Several small T2′ blocks in place of one large one

Example 1: the molecule C₂H₇B (SMILES CBC) with its C1–B–C3–H8 dihedral at 60°, in the valence orbitals of 6-31G

The molecule C₂H₇B (SMILES CBC, with its heavy atoms numbered from the left), turned about its B–C3 bond so that the dihedral C1–B–C3–H8 is 60° (from 105°). Its nuclei are fixed at these points, in Å:
C1 0.717 0.171 −1.169
B −0.441 0.349 −0.122
C3 −0.437 −0.417 1.249
H4 1.343 1.065 −1.146
H5 1.369 −0.678 −0.978
H6 0.349 0.097 −2.191
H7 −1.331 1.073 −0.371
H8 0.459 −0.131 1.801
H9 −1.288 −0.198 1.889
H10 −0.373 −1.497 1.125
We keep 18 electrons in 19 localized RHF/6-31G valence orbitals, freeze 6 core electrons and leave out everything beyond the span of the intrinsic atomic orbitals (built on a minimal ANO-RCC basis). Filled in Hartree–Fock: 1 = σ(C1–B), 2 = σ(C1–H4), 3 = σ(C1–H5), 4 = σ(C1–H6), 5 = σ(B–C3), 6 = σ(B–H7), 7 = σ(C3–H8), 8 = σ(C3–H9), 9 = σ(C3–H10). Empty: 10 = σ*(C1–B), 11 = σ*(C1–H4), 12 = σ*(C1–H5), 13 = σ*(C1–H6), 14 = p(B), 15 = σ*(B–C3), 16 = σ*(B–H7), 17 = σ*(C3–H8), 18 = σ*(C3–H9), 19 = σ*(C3–H10).

H is the Hamiltonian in these orbitals, defined by its integrals rounded to doubles, and E₀ is its lowest singlet energy, in this finite basis and not the continuum. Energies are in millihartree, measured from the Hartree–Fock energy, rounded to −104.45502 hartree. Hartree–Fock means the solution that our iterations reach, which need not be the lowest. Bounds are proved, rounding errors included, and other numbers are only computed. The bounds are rounded outwards, and the windows between them come from the printed numbers. A solve can stop short of its optimum, usually by under 0.1 millihartree, so two solves of the same program can differ slightly.

A lower bound L comes from a semidefinite program that writes H − L as a sum of squares, plus terms that vanish at this electron number and spin. The P, Q and G conditions supply the squares O†O in which O is a sum of terms a_p a_q (P), of terms a†_p a†_q (Q), or of terms a†_p a_q and a constant (G). The T2′ condition supplies (C + u)†(C + u) + (C + v)(C + v)†, whose three-body parts cancel. Here C is a sum of cubic terms a†_p a_q a_r, and u and v are sums of single annihilators. We use the doublet part of T2′, in which C has spin ½ and is a sum of terms E_pq a_r, where E_pq = a†_p↑ a_q↑ + a†_p↓ a_q↓. The dual program minimizes the energy over one- and two-electron density matrices that give the vanishing terms a zero mean and no allowed square a negative one. No real state need have these relaxed density matrices. A square's mean is a quadratic form in its coefficients, so each condition says that this form's matrix has no negative eigenvalue. To write it, we normal-order the terms with respect to Hartree–Fock, and count distinct products of spin-orbital operators as orthonormal.

An upper bound comes from a trial state, for which we try two or more choices of orbitals and starting point, suggested by a rough solve with T2′, and keep the most promising. Apart from the bound, we compute the state's second-order perturbation correction, from a random sample of its terms if there are too many to sum.

A selected-CI trial state of about 1 million determinants in localized orbitals gives E₀ ≤ −178.2, and second-order perturbation theory would lower its energy by 0.15. P, Q and G give E₀ ≥ −248.0, so the window between the bounds is 69.8 wide.

The whole T2′ matrix has rows for 19³ = 6859 index triples pqr. It gives E₀ ≥ −179.8, a window of 1.6. Diagonalizing a matrix costs the cube of its size, so it can be cheaper to impose positivity on several smaller blocks of it, which may overlap. Each C then holds the triples of one block, with u and v ranging over all orbitals. We count the cost as the sum of the cubes of the blocks' sizes, relative to 6859³. Some blocks are built from these groups of orbitals. A group's change in occupation is the sum of |occupation − Hartree–Fock occupation| over its orbitals.
group | orbitals | change in occupation in the trial state
σ(C1–B) | 1, 10 | 0.042
C–H bonds | 2–4, 7–9, 11–13, 17–19 | 0.272
σ(B–C3) | 5, 15 | 0.042
σ(B–H7) | 6, 16 | 0.038
p(B) | 14 | 0.013

We first compare some ways to form the blocks. For each block we give its number of triples, and its lowest eigenvalue at the relaxed density matrices of P, Q and G. Eigenvalues are in thousandths. A negative eigenvalue is a violation, and any above −0.05 is shown as 0. In a pattern such as o†oe, the letters say whether p, q and r are occupied (o) or empty (e) in Hartree–Fock, with q and r in either order, and ∗ is any orbital.

(a) One block for each group, holding the triples with q or r in that group.
σ(C1–B): 1368, −21.1; C–H bonds: 5928, −27.4; σ(B–C3): 1368, −21.0; σ(B–H7): 1368, −17.0; p(B): 703, −8.0.
The cost is 0.67, and E₀ ≥ −190.8, a window of 12.6.

(b) One block for each group, holding the triples with at least two indices in that group.
σ(C1–B): 212, −4.4; C–H bonds: 4752, −23.5; σ(B–C3): 212, −4.5; σ(B–H7): 212, −4.3; p(B): 55, −1.0.
The cost is 0.33, and E₀ ≥ −209.7, a window of 31.5.

(c) One block for each group, holding the triples with both q and r in that group.
σ(C1–B): 76, −2.4; C–H bonds: 2736, −16.3; σ(B–C3): 76, −2.4; σ(B–H7): 76, −2.8; p(B): 19, 0.
The cost is 0.063, and E₀ ≥ −222.5, a window of 44.3.

(d) One block for each pattern of occupied and empty orbitals.
o†oo: 729, −8.6; o†oe: 1620, −11.8; o†ee: 900, −24.5; e†oo: 810, −22.4; e†oe: 1800, −11.7; e†ee: 1000, −7.1.
The cost is 0.039, and E₀ ≥ −201.1, a window of 22.9.

(e) One block for each number of occupied orbitals among q and r.
∗†oo: 1539, −23.0; ∗†oe: 3420, −13.2; ∗†ee: 1900, −25.2.
The cost is 0.16, and E₀ ≥ −191.8, a window of 13.6.

(f) One block for occupied p and one for empty p.
o†∗∗: 3249, −35.4; e†∗∗: 3610, −30.7.
The cost is 0.25, and E₀ ≥ −187.5, a window of 9.3.

Of those with at least four blocks and a cost under 0.2, (d) is the best, so we start from it and merge blocks. Each round tries several pairs, and keeps the merger that gains most. The tables give the merged block's lowest and fifth-lowest eigenvalues, at the relaxed density matrices before the merger. A round's candidates are the mergers that keep the cost under 0.8. If there are more than ten, we find the five lowest eigenvalues for each, and try the seven with the lowest sum and three others at random. We stop once we have 96% of the whole matrix's gain, or when a round has fewer than two candidates.

Round 1, with the blocks B1 = o†oo, B2 = o†oe, B3 = o†ee, B4 = e†oo, B5 = e†oe and B6 = e†ee. We try 10 of the 15 candidates.
merger | triples | lowest eigenvalue | fifth
B1+B3 | 1629 | −8.6 | −5.7
B1+B4 | 1539 | −4.8 | −3.0
B1+B5 | 2529 | −4.4 | −3.4
B2+B3 | 2520 | −7.3 | −6.1
B2+B4 | 2430 | −6.7 | −4.0
B2+B6 | 2620 | −3.8 | −2.8
B3+B5 | 2700 | −6.4 | −5.4
B4+B5 | 2610 | −6.6 | −4.7
B4+B6 | 1810 | −8.5 | −4.8
B5+B6 | 2800 | −6.3 | −3.9
Gains (here and below, from the unrounded bounds), largest first: B2+B4 8.5, B3+B5 7.5, B4+B5 5.5, B4+B6 4.8, B2+B3 3.6, B1+B3 3.2, B1+B4 3.0, B1+B5 2.9, B2+B6 2.6, B5+B6 2.5.
With B2+B4 the cost is 0.069, and E₀ ≥ −192.6, a window of 14.4.

Round 2, with the blocks B1 = o†oo, B2 = o†oe + e†oo, B3 = o†ee, B4 = e†oe and B5 = e†ee.
merger | triples | lowest eigenvalue | fifth
B1+B2 | 3159 | −3.2 | −1.8
B1+B3 | 1629 | −4.1 | −2.0
B1+B4 | 2529 | −2.4 | −1.7
B1+B5 | 1729 | −1.5 | 0
B2+B3 | 3330 | −4.9 | −3.3
B2+B4 | 4230 | −5.3 | −3.3
B2+B5 | 3430 | −3.1 | −2.1
B3+B4 | 2700 | −1.6 | −0.6
B3+B5 | 1900 | −3.7 | −1.4
B4+B5 | 2800 | −3.2 | −1.6
Gains, largest first: B2+B4 5.5, B2+B3 2.5, B1+B2 2.1, B2+B5 1.9, B3+B4 1.8, B3+B5 1.7, B1+B3 1.1, B1+B4 0.66, B4+B5 0.58, B1+B5 0.04.
With B2+B4 the cost is 0.24, and E₀ ≥ −187.1, a window of 8.9.

Round 3, with the blocks B1 = o†oo, B2 = o†oe + e†oo + e†oe, B3 = o†ee and B4 = e†ee.
merger | triples | lowest eigenvalue | fifth
B1+B2 | 4959 | −1.9 | −1.1
B1+B3 | 1629 | −1.9 | −0.6
B1+B4 | 1729 | 0 | 0
B2+B3 | 5130 | −1.8 | −1.0
B2+B4 | 5230 | −2.5 | −1.2
B3+B4 | 1900 | −0.3 | 0
Gains, largest first: B1+B2 4.5, B2+B3 3.4, B2+B4 2.0, B1+B3 0.35, B3+B4 0.12, B1+B4 0.01.
With B1+B2 the cost is 0.38, and E₀ ≥ −182.6, a window of 4.4.

Round 4, with the blocks B1 = o†oo + o†oe + e†oo + e†oe, B2 = o†ee and B3 = e†ee.
merger | triples | lowest eigenvalue | fifth
B1+B2 | 5859 | −1.5 | −0.7
B1+B3 | 5959 | −1.6 | −0.8
B2+B3 | 1900 | −0.2 | 0
Gains, largest first: B1+B2 2.1, B1+B3 1.3, B2+B3 0.12.
With B1+B2 the cost is 0.63, and E₀ ≥ −180.6, a window of 2.4.

Leaving aside the mergers that we didn't keep, the choices that nothing as cheap beats are, in order of cost, (d), round 1, (e), round 2, round 3, round 4 and the whole matrix, whose cost is 1.

Example 2: the singlet CH₃P (SMILES C[P]) with its C–H3, C–H4 and C–H5 bonds stretched to 1.30 Å, in 6-31G

The definitions and methods carry over from above, with every symbol now referring to this example.

The singlet CH₃P (SMILES C[P]), with its C–H3, C–H4 and C–H5 bonds stretched from 1.09 to 1.30 Å. Its nuclei are fixed at these points, in Å:
C 0 1.095 0
P 0 −0.746 0
H3 0.611 1.54 1.058
H4 −1.222 1.54 0
H5 0.611 1.54 −1.058
We keep 12 electrons in 22 localized RHF/6-31G orbitals, and freeze 12 core electrons. Filled in Hartree–Fock: 1 = σ(C–P), 2 = σ(C–H3), 3 = σ(C–H4), 4 = σ(C–H5), 5 = s(P), 6 = px(P). Empty: 7 = σ*(C–P), 8 = σ*(C–H3), 9 = σ*(C–H4), 10 = σ*(C–H5), 11 = pz(P). Outer (empty, and beyond the valence shells): 12–15 = s, px, py, pz on C; 16–19 = s, px, py, pz on P; 20 = s on H3; 21 = s on H4; 22 = s on H5.

Energies are in millihartree, measured from the Hartree–Fock energy, rounded to −380.13583 hartree.

A selected-CI trial state of about 500,000 determinants in localized orbitals gives E₀ ≤ −185.0, and second-order perturbation theory would lower its energy by 1.5. P, Q and G give E₀ ≥ −254.0, so the window between the bounds is 69.0 wide.

The whole T2′ matrix has rows for 22³ = 10648 index triples pqr. It gives E₀ ≥ −189.7, a window of 4.7. We count the cost as the sum of the cubes of the blocks' sizes, relative to 10648³. Some blocks are built from these groups of orbitals.
group | orbitals | change in occupation in the trial state
σ(C–P) | 1, 7 | 0.074
C–H bonds | 2–4, 8–10 | 0.316
filled(P) | 5, 6 | 0.984
pz(P) | 11 | 0.973
outer(C) | 12–15 | 0.015
outer(P) | 16–19 | 0.027
outer(H) | 20–22 | 0.008

(a) One block for each group, holding the triples with p in that group.
σ(C–P): 968, −14.3; C–H bonds: 2904, −31.6; filled(P): 968, −8.4; pz(P): 484, −9.2; outer(C): 1936, −0.9; outer(P): 1936, −1.9; outer(H): 1452, −0.2.
The cost is 0.036, and E₀ ≥ −229.5, a window of 44.5.

(b) One block for each group, holding the triples with at least two indices in that group.
σ(C–P): 248, −3.5; C–H bonds: 1944, −32.4; filled(P): 248, −2.7; pz(P): 64, 0; outer(C): 928, 0; outer(P): 928, −1.0; outer(H): 540, 0.
The cost is 0.0076, and E₀ ≥ −235.4, a window of 50.4.

(c) One block for each group, holding the triples with p and at least one of q and r in that group.
σ(C–P): 168, −2.0; C–H bonds: 1368, −24.2; filled(P): 168, −1.3; pz(P): 43, 0; outer(C): 640, 0; outer(P): 640, −0.9; outer(H): 369, 0.
The cost is 0.0026, and E₀ ≥ −240.8, a window of 55.8.

(d) One block for each group, holding the triples with one of q and r in that group and the other occupied.
σ(C–P): 506, −15.7; C–H bonds: 1386, −24.6; filled(P): 440, −4.3; pz(P): 264, −3.8; outer(C): 1056, −0.1; outer(P): 1056, −1.9; outer(H): 792, 0.
The cost is 0.0048, and E₀ ≥ −235.2, a window of 50.2.

(e) One block for each pattern of occupied and empty orbitals.
o†oo: 216, −4.0; o†oe: 1152, −10.4; o†ee: 1536, −26.0; e†oo: 576, −16.9; e†oe: 3072, −11.1; e†ee: 4096, −5.1.
The cost is 0.085, and E₀ ≥ −237.2, a window of 52.2.

(f) One block for each number of occupied orbitals among q and r.
∗†oo: 792, −22.6; ∗†oe: 4224, −26.1; ∗†ee: 5632, −28.4.
The cost is 0.21, and E₀ ≥ −221.9, a window of 36.9.

Of those with at least four blocks and a cost under 0.2, (a) is the best, so we start from it and merge blocks.

Round 1, with the blocks B1 = σ(C–P), B2 = C–H bonds, B3 = filled(P), B4 = pz(P), B5 = outer(C), B6 = outer(P) and B7 = outer(H). We try 10 of the 21 candidates.
merger | triples | lowest eigenvalue | fifth
B1+B2 | 3872 | −7.3 | −5.0
B1+B3 | 1936 | −8.2 | −2.8
B1+B7 | 2420 | −0.8 | −0.5
B2+B3 | 3872 | −10.7 | −5.9
B2+B4 | 3388 | −7.6 | −2.9
B2+B6 | 4840 | −3.9 | −2.5
B2+B7 | 4356 | −1.1 | −0.9
B3+B4 | 1452 | −9.8 | −1.6
B3+B6 | 2904 | −5.7 | −2.3
B5+B6 | 3872 | −1.2 | −0.7
Gains (here and below, from the unrounded bounds), largest first: B1+B2 9.7, B2+B3 7.7, B2+B6 4.4, B1+B3 3.7, B3+B6 3.4, B2+B4 3.3, B3+B4 2.2, B2+B7 1.9, B5+B6 0.52, B1+B7 0.32.
With B1+B2 the cost is 0.063, and E₀ ≥ −219.8, a window of 34.8.

Round 2, with the blocks B1 = σ(C–P) + C–H bonds, B2 = filled(P), B3 = pz(P), B4 = outer(C), B5 = outer(P) and B6 = outer(H). We try 10 of the 15 candidates.
merger | triples | lowest eigenvalue | fifth
B1+B2 | 4840 | −11.0 | −5.2
B1+B3 | 4356 | −8.1 | −2.6
B1+B4 | 5808 | −2.4 | −1.6
B1+B5 | 5808 | −4.4 | −2.7
B2+B3 | 1452 | −6.5 | −1.1
B2+B4 | 2904 | −1.9 | −0.7
B2+B5 | 2904 | −5.1 | −2.2
B3+B4 | 2420 | −1.0 | −0.1
B3+B5 | 2420 | −2.3 | −0.5
B4+B6 | 3388 | −0.3 | −0.1
Gains, largest first: B1+B2 9.8, B1+B5 7.3, B1+B4 7.1, B1+B3 3.9, B2+B5 3.0, B2+B3 1.5, B2+B4 0.63, B3+B5 0.56, B3+B4 0.06, B4+B6 0.06.
With B1+B2 the cost is 0.11, and E₀ ≥ −210.0, a window of 25.0.

Round 3, with the blocks B1 = σ(C–P) + C–H bonds + filled(P), B2 = pz(P), B3 = outer(C), B4 = outer(P) and B5 = outer(H).
merger | triples | lowest eigenvalue | fifth
B1+B2 | 5324 | −5.5 | −2.4
B1+B3 | 6776 | −2.1 | −1.3
B1+B4 | 6776 | −3.8 | −2.4
B1+B5 | 6292 | −1.1 | −0.9
B2+B3 | 2420 | −0.4 | −0.1
B2+B4 | 2420 | −1.6 | −0.3
B2+B5 | 1936 | −0.1 | −0.1
B3+B4 | 3872 | −0.8 | −0.4
B3+B5 | 3388 | −0.3 | −0.1
B4+B5 | 3388 | −0.2 | −0.1
Gains, largest first: B1+B4 7.1, B1+B3 6.8, B1+B2 5.3, B1+B5 2.5, B2+B4 0.32, B3+B4 0.25, B4+B5 0.08, B3+B5 0.07, B2+B3 0.03, B2+B5 0.01.
With B1+B4 the cost is 0.27, and E₀ ≥ −202.9, a window of 17.9.

Round 4, with the blocks B1 = σ(C–P) + C–H bonds + filled(P) + outer(P), B2 = pz(P), B3 = outer(C) and B4 = outer(H).
merger | triples | lowest eigenvalue | fifth
B1+B2 | 7260 | −3.2 | −1.6
B1+B3 | 8712 | −2.1 | −1.3
B1+B4 | 8228 | −1.0 | −0.8
B2+B3 | 2420 | −0.4 | 0
B2+B4 | 1936 | −0.1 | 0
B3+B4 | 3388 | −0.3 | −0.1
Gains, largest first: B1+B3 7.2, B1+B2 4.9, B1+B4 2.8, B3+B4 0.09, B2+B3 0.04, B2+B4 0.02.
With B1+B3 the cost is 0.55, and E₀ ≥ −195.8, a window of 10.8.

Round 5, with the blocks B1 = σ(C–P) + C–H bonds + filled(P) + outer(C) + outer(P), B2 = pz(P) and B3 = outer(H).
merger | triples | lowest eigenvalue | fifth
B1+B2 | 9196 | −1.9 | −1.1
B2+B3 | 1936 | 0 | 0
Gains, largest first: B1+B2 3.9, B2+B3 0.01.
With B1+B2 the cost is 0.65, and E₀ ≥ −191.9, a window of 6.9.

Leaving aside the mergers that we didn't keep, the choices that nothing as cheap beats are, in order of cost, (c), (d), (a), round 1, round 2, round 3, round 4, round 5 and the whole matrix, whose cost is 1.

Example 3: carbonyl ylide with its C1–O and O–C3 bonds stretched to 1.50 Å, in STO-3G

The definitions and methods carry over from above, with every symbol now referring to this example.

Carbonyl ylide (C₂H₄O, SMILES C=[O+][CH2-], with its heavy atoms numbered from the left), with its C1–O and O–C3 bonds stretched from 1.29 to 1.50 Å. Its nuclei are fixed at these points, in Å:
C1 0 −1.35 0.183
O 0 0 −0.472
C3 0 1.35 0.183
H4 0 −2.199 −0.47
H5 0 −1.465 1.256
H6 0 1.465 1.256
H7 0 2.199 −0.47
We keep 18 electrons in 16 localized RHF/STO-3G orbitals, and freeze 6 core electrons. Filled in Hartree–Fock: 1 = σ(C1–O), 2 = π(C1–O–C3), 3 = p(C1) − p(C3), 4 = σ(C1–H4), 5 = σ(C1–H5), 6 = sp(O), 7 = σ(O–C3), 8 = σ(C3–H6), 9 = σ(C3–H7). Empty: 10 = σ*(C1–O), 11 = π*(C1–O–C3), 12 = σ*(C1–H4), 13 = σ*(C1–H5), 14 = σ*(O–C3), 15 = σ*(C3–H6), 16 = σ*(C3–H7).

Energies are in millihartree, measured from the Hartree–Fock energy, rounded to −150.69943 hartree.

A selected-CI trial state of about 1 million determinants in localized orbitals gives E₀ ≤ −310.4, and second-order perturbation theory would lower its energy by 0.05. P, Q and G give E₀ ≥ −388.8, so the window between the bounds is 78.4 wide.

The whole T2′ matrix has rows for 16³ = 4096 index triples pqr. It gives E₀ ≥ −314.3, a window of 3.9. We count the cost as the sum of the cubes of the blocks' sizes, relative to 4096³. Some blocks are built from these groups of orbitals.
group | orbitals | change in occupation in the trial state
σ(C1–O) | 1, 10 | 0.106
π(C1–O–C3) | 2, 11 | 0.555
mixed(3) | 3 | 0.458
C–H bonds | 4, 5, 8, 9, 12, 13, 15, 16 | 0.184
sp(O) | 6 | 0.020
σ(O–C3) | 7, 14 | 0.106

(a) One block for each group, holding the triples with q or r in that group.
σ(C1–O): 960, −20.2; π(C1–O–C3): 960, −24.1; mixed(3): 496, −12.4; C–H bonds: 3072, −22.8; sp(O): 496, −3.5; σ(O–C3): 960, −20.2.
The cost is 0.46, and E₀ ≥ −333.5, a window of 23.1.

(b) One block for each group, holding the triples with any index in that group.
σ(C1–O): 1352, −23.6; π(C1–O–C3): 1352, −34.6; mixed(3): 721, −28.0; C–H bonds: 3584, −25.7; sp(O): 721, −4.0; σ(O–C3): 1352, −23.6.
The cost is 0.79, and E₀ ≥ −326.6, a window of 16.2.

(c) One block for each group, holding the triples with at least two indices in that group.
σ(C1–O): 176, −4.4; π(C1–O–C3): 176, −6.1; mixed(3): 46, 0; C–H bonds: 2048, −14.9; sp(O): 46, 0; σ(O–C3): 176, −4.4.
The cost is 0.13, and E₀ ≥ −364.0, a window of 53.6.

(d) One block for each group, holding the triples with both q and r in that group.
σ(C1–O): 64, −1.4; π(C1–O–C3): 64, −3.2; mixed(3): 16, 0; C–H bonds: 1024, −11.0; sp(O): 16, 0; σ(O–C3): 64, −1.4.
The cost is 0.016, and E₀ ≥ −372.9, a window of 62.5.

(e) One block for each pattern of occupied and empty orbitals.
o†oo: 729, −5.9; o†oe: 1134, −14.6; o†ee: 441, −20.0; e†oo: 567, −17.3; e†oe: 882, −12.9; e†ee: 343, −4.6.
The cost is 0.041, and E₀ ≥ −356.7, a window of 46.3.

(f) One block for each number of occupied orbitals among q and r.
∗†oo: 1296, −20.5; ∗†oe: 2016, −18.5; ∗†ee: 784, −22.4.
The cost is 0.16, and E₀ ≥ −341.7, a window of 31.3.

Of those with at least four blocks and a cost under 0.2, (e) is the best, so we start from it and merge blocks.

Round 1, with the blocks B1 = o†oo, B2 = o†oe, B3 = o†ee, B4 = e†oo, B5 = e†oe and B6 = e†ee. We try 10 of the 15 candidates.
merger | triples | lowest eigenvalue | fifth
B1+B2 | 1863 | −8.0 | −5.6
B1+B3 | 1170 | −7.8 | −4.4
B1+B4 | 1296 | −8.1 | −3.1
B1+B6 | 1072 | −4.0 | −1.2
B2+B3 | 1575 | −13.7 | −7.4
B2+B4 | 1701 | −6.9 | −4.0
B2+B5 | 2016 | −8.1 | −6.4
B3+B6 | 784 | −5.9 | −2.7
B4+B5 | 1449 | −12.7 | −5.9
B4+B6 | 910 | −9.2 | −3.0
Gains (here and below, from the unrounded bounds), largest first: B2+B3 13.2, B2+B5 10.1, B2+B4 8.1, B4+B5 7.1, B1+B3 4.7, B1+B4 4.4, B3+B6 4.3, B1+B2 4.1, B4+B6 2.9, B1+B6 0.86.
With B2+B3 the cost is 0.076, and E₀ ≥ −343.5, a window of 33.1.

Round 2, with the blocks B1 = o†oo, B2 = o†oe + o†ee, B3 = e†oo, B4 = e†oe and B5 = e†ee.
merger | triples | lowest eigenvalue | fifth
B1+B2 | 2304 | −12.1 | −5.9
B1+B3 | 1296 | −2.4 | −0.5
B1+B4 | 1611 | −4.6 | −2.9
B1+B5 | 1072 | −2.0 | −0.3
B2+B3 | 2142 | −7.6 | −3.9
B2+B4 | 2457 | −8.2 | −5.5
B2+B5 | 1918 | −7.7 | −5.4
B3+B4 | 1449 | −11.6 | −5.0
B3+B5 | 910 | −7.1 | −2.2
B4+B5 | 1225 | −5.4 | −3.7
Gains, largest first: B2+B4 11.5, B2+B5 9.3, B2+B3 8.0, B3+B4 6.9, B1+B2 5.0, B3+B5 2.4, B4+B5 2.0, B1+B4 1.8, B1+B3 1.0, B1+B5 0.16.
With B2+B4 the cost is 0.22, and E₀ ≥ −332.0, a window of 21.6.

Round 3, with the blocks B1 = o†oo, B2 = o†oe + o†ee + e†oe, B3 = e†oo and B4 = e†ee.
merger | triples | lowest eigenvalue | fifth
B1+B2 | 3186 | −12.7 | −4.2
B1+B3 | 1296 | −2.0 | −0.3
B1+B4 | 1072 | 0 | 0
B2+B3 | 3024 | −10.6 | −3.2
B2+B4 | 2800 | −8.1 | −4.2
B3+B4 | 910 | −4.4 | −1.0
Gains, largest first: B2+B3 7.2, B2+B4 6.5, B1+B2 5.3, B1+B3 0.85, B3+B4 0.79, B1+B4 0.00.
With B2+B3 the cost is 0.41, and E₀ ≥ −324.8, a window of 14.4.

Round 4, with the blocks B1 = o†oo, B2 = o†oe + o†ee + e†oo + e†oe and B3 = e†ee.
merger | triples | lowest eigenvalue | fifth
B1+B2 | 3753 | −7.3 | −3.8
B1+B3 | 1072 | 0 | 0
B2+B3 | 3367 | −8.2 | −3.8
Gains, largest first: B1+B2 7.7, B2+B3 6.8, B1+B3 0.00.
With B1+B2 the cost is 0.77, and E₀ ≥ −317.0, a window of 6.6.

Leaving aside the mergers that we didn't keep, the choices that nothing as cheap beats are, in order of cost, (d), (e), round 1, (f), round 2, round 3, round 4 and the whole matrix, whose cost is 1.